Two-dimensional H₂⁺ at a bond length of 2, odd in z: finding a lower bound with a short, complete proof

An electron moves in the xz plane around two fixed nuclei on the z axis: A, of charge 1, at z = −1, and B, of charge 1, at z = 1. Its distances are a from A and b from B. E is the lowest level that is odd in z. In atomic units, without the constant Coulomb energy between A and B,
  H = −∇²/2 + V, with V = −1/a − 1/b.
A large variational calculation gives E ≈ −2.36652 (computed), and the continuum for this symmetry starts at 0. The task is to prove a lower bound without a basis set.

Use the elliptic coordinates λ = (a + b)/2 and μ = (a − b)/2, and let p = λ² − μ², so that λ ≥ 1, −1 ≤ μ ≤ 1 and V = −2λ/p. The lowest state is unique and has no nodes beyond those that its symmetry forces, so it is χ times a function of λ and μ that is even in μ, where χ = z. As ∇²χ = 0, ∇²(χf) = χΔf, where Δf = ∇²f + 2∇χ·∇f/χ. Then
  |∇λ|² = (λ² − 1)/p, |∇μ|² = (1 − μ²)/p, ∇λ·∇μ = 0, Δλ = 3λ/p − 2/(λp), Δμ = 2/(μp) − 3μ/p.

The local energy of φ = χ exp(−S) is
  W = Hφ/φ = V + ΔS/2 − |∇S|²/2.
For any state ψ of this form, integration by parts gives ⟨ψ|H − W|ψ⟩ = ∫|∇ψ − ψ∇φ/φ|²/2 ≥ 0, so E ≥ inf W (Barta's inequality). Here S must be finite inside the region. It may have cusps, but no kink across a line, which would add a delta function to W. To be checked by hand, the proof must be short, so allow at most 25 terms in the numerator of W minus a constant, as one fraction in λ and μ. Limits are for ε → 0⁺. Proved bounds are rounded outwards.

A beam search adds simple terms to S one at a time, within that limit, with constants sized from the variational calculation. At each step it keeps up to three forms of S, judged by their gap to the computed E and the length of the numerator, and in all it tries about 90. The steps below retrace the start of the winning form, and show in hindsight that all but the last fall short of the final bound. Each new term is compared with others that are picked afterwards, from those that do clearly worse, or from the best few of those that are too long for the search.

Start with S = αλ, for which
  W = −α/(λp) − α²(λ² − 1)/(2p) + (3α − 4)λ/(2p).
A search over simple configurations finds a few that bound inf W from above.
  At λ = 1 + ε, μ = 1 (at B), εW tends to C₁ = α/4 − 1, which must not be negative.
  At λ = 1/ε + 1, μ = 0.5 (far away, on the side of B), W tends to W₁ = −α²/2.
So inf W ≤ W₁ + 12C₁ = −α²/2 + 3α − 12 = −15/2 − (α − 3)²/2. Whatever the coefficients, that is at most −7.5.

Some candidates for a term βf, with all the coefficients optimized (computed):
  f | terms in the numerator | best β | inf W
  μ² | 6 | −0.70 | −3.5
  1/λ² | 8 | −0.41 | −5.3
  μ²/(0.5 + λ) | 17 | −0.90 | −3.0
  μ⁴ | 8 | −0.34 | −4.0
Another candidate within the limit, μ²/λ, does better at this step. But the winning form has f = μ²/(0.5 + λ), for which Δf = (2(3 − 4μ²)/(0.5 + λ) + 2μ²/(λ(0.5 + λ)²) − 3λμ²/(0.5 + λ)² + 2μ²(λ² − 1)/(0.5 + λ)³)/p, so that S = αλ + βμ²/(0.5 + λ) and
  W = −α/(λp) + (3α − 4)λ/(2p) + β(1 − μ²)/(p(0.5 + λ)) + 2β/(p(0.5 + λ)) − 3βμ²/(p(0.5 + λ)) + βμ²/(λp(0.5 + λ)²) − 2β²μ²(1 − μ²)/(p(0.5 + λ)²) − 3βλμ²/(2p(0.5 + λ)²) + βμ²(λ² − 1)/(p(0.5 + λ)³) − (α − βμ²/(0.5 + λ)²)²(λ² − 1)/(2p).
A search over simple configurations finds a few that bound inf W from above.
  At λ = 1, μ = 1 − ε (at B), εW tends to C₁ = α/4 − 4β/9 − 1, which must not be negative.
  At λ = 1/ε + 1, μ = 0.5 (far away, on the side of B), W tends to W₁ = −α²/2.
  At λ = 1, μ = 0.75 (between A and B, 0.25 from B), W is W₂ = −β²/2 + 8α/7 + 6β/7 − 32/7.
So inf W ≤ W₁/2 + W₂/2 + 2C₁ = −α²/4 − β²/4 + 15α/14 − 29β/63 − 30/7 = −46451/15876 − (7α − 15)²/196 − (63β + 58)²/15876. Whatever the coefficients, that is at most −2.92.

Some candidates for a term γf, with all the coefficients optimized (computed):
  f | terms in the numerator | best γ | inf W
  ln(3 + μ) + ln(3 − μ) | 33 | −4.1 | −2.68
  μ⁴ | 29 | 0.057 | −2.90
  λμ² | 23 | 0.44 | −2.87
  ln(0.5 + λ) | 17 | 0.91 | −2.55
  1/λ | 21 | −0.42 | −2.56
Another candidate within the limit, λ/(0.5 + λ), does better at this step. But the winning form has f = ln(0.5 + λ), for which Δf = (−2/(λ(0.5 + λ)) + 3λ/(0.5 + λ) − (λ² − 1)/(0.5 + λ)²)/p, so that S = αλ + βμ²/(0.5 + λ) + γ ln(0.5 + λ).
A search over simple configurations finds a few that bound inf W from above.
  At λ = 1 + ε, μ = 1 (at B), εW tends to C₁ = α/4 − 4β/9 + γ/6 − 1, which must not be negative.
  At λ = 1, μ = 0.75 (between A and B, 0.25 from B), W is W₁ = −β²/2 + 8α/7 + 6β/7 + 16γ/21 − 32/7.
  At λ = 1.4, μ = 1 (on the axis, 0.40 from B), W is W₂ = −α²/2 + 100αβ/361 − 10αγ/19 − 5000β²/130321 + 1000βγ/6859 − 50γ²/361 + 485α/336 − 231125β/288078 + 37675γ/60648 − 35/12.
  At λ = 1.2, μ = 1 (on the axis, 0.20 from B), W is W₃ = −α²/2 + 100αβ/289 − 10αγ/17 − 5000β²/83521 + 1000βγ/4913 − 50γ²/289 + 145α/66 − 307000β/162129 + 10675γ/9537 − 60/11.
So inf W ≤ 2W₁/5 + 2W₂/5 + W₃/5 + C₁ = −3α²/10 + 18780αβ/104329 − 106αγ/323 − 12371355241β²/54422701205 + 3337000βγ/33698267 − 9390γ²/104329 + 15929α/9240 − 13364832587β/16680642165 + 151633429γ/160666660 − 11749/2310, which is concave. Whatever the coefficients, that is at most −2.5.

Some candidates for a term δf, with all the coefficients optimized (computed):
  f | terms in the numerator | best δ | inf W
  μ² | 19 | −0.51 | −2.437
  μ²/λ | 22 | 1.2 | −2.486
  ln(1 + λ² − μ²) | 39 | −0.15 | −2.488
  μ⁴/λ² | 36 | 0.041 | −2.499
Another candidate within the limit, λμ², does better at this step. But the winning form has f = μ², for which Δf = 2(3 − 4μ²)/p, so that S = αλ + βμ²/(0.5 + λ) + γ ln(0.5 + λ) + δμ².
The winning form has one more term, 1/λ, which raises inf W to about −2.421 (computed). But no short proof is found beyond this step, so stop here.
This step's optimum has α ≈ 1.76, β ≈ −0.0118, γ ≈ 1.84 and δ ≈ −0.513. To leave room to round the coefficients, aim for E ≥ −2.44. No short proof of that is found, so settle for E ≥ −2.46. The best bound proved along the way is E ≥ −2.425, with S = 21λ/10 + μ²/(20(0.5 + λ)) + ln(0.5 + λ) − 11μ²/20 − 1/(4λ), but its proof is not short enough to check by hand.

Round the coefficients to fractions one at a time, optimizing the rest again. Repeat with larger denominators, and keep the shortest proof found. With S = 5λ/3 + 2 ln(0.5 + λ) − 8μ²/15,
  p(V + 2.46) = 123λ²/50 − 2λ − 123μ²/50
  pΔS/2 = −5/(3λ) + 5λ/2 − 2/(λ(0.5 + λ)) + 3λ/(0.5 + λ) − (λ² − 1)/(0.5 + λ)² + 32μ²/15 − 8/5
  p|∇S|²/2 = (5/3 + 2/(0.5 + λ))²(λ² − 1)/2 + 128μ²(1 − μ²)/225
The variables separate, as p(W + 2.46) = F + G with
  F = −5/(3λ) + λ/2 + 123λ²/50 − 2/(λ(0.5 + λ)) + 3λ/(0.5 + λ) − (λ² − 1)/(0.5 + λ)² − (5/3 + 2/(0.5 + λ))²(λ² − 1)/2
  G = −8/5 − 403μ²/450 + 128μ⁴/225
Numerically, F is lowest near λ = 1.00, at 1.9600, and G near μ = 0.89, at −1.9525. As p > 0, it is enough to prove F ≥ 1.956 and G ≥ −1.956.
Clearing the denominators of F,
  N = 2250λ(1 + 2λ)²(F − 1.956) = −12750 + 7724λ + 24521λ² − 13194λ³ − 15860λ⁴ + 9640λ⁵
Put λ = 1 + v, with v ≥ 0. Then
  N = 81 + 1944v − 13821v² + 19766v³ + 32340v⁴ + 9640v⁵
Rounding each coefficient down gives N ≥ Q, where
  Q = 81 + 1900v − 14000v² + 19000v³ + 32000v⁴ + 9600v⁵
    Its terms come closest to cancelling near v = 0.26, so try simple squares, including some that are small there, and choose among them by linear programming:
    = (3 + 90v + 71v²)(5 − 19v)² + 6 + 220v + 242v² + 6369v⁴ + 9600v⁵
Clearing the denominators of G,
  M = 2250(1.956 + G) = 801 − 2015μ² + 1280μ⁴
Using the symmetry, take 0 ≤ μ ≤ 1. Then rounding each coefficient down gives M ≥ R, where
  R = 801 − 2020μ² + 1280μ⁴
    Its terms come closest to cancelling near μ² = 0.79, so try simple squares, including some that are small there, and choose among them by linear programming:
    = 40(4 − 5μ²)² + 35(3 − 4μ²)²/2 + 7/2
In the final forms, every term is a product of squares and of factors that are nonnegative in the allowed ranges, so W ≥ −2.46 everywhere, and E ≥ −2.46.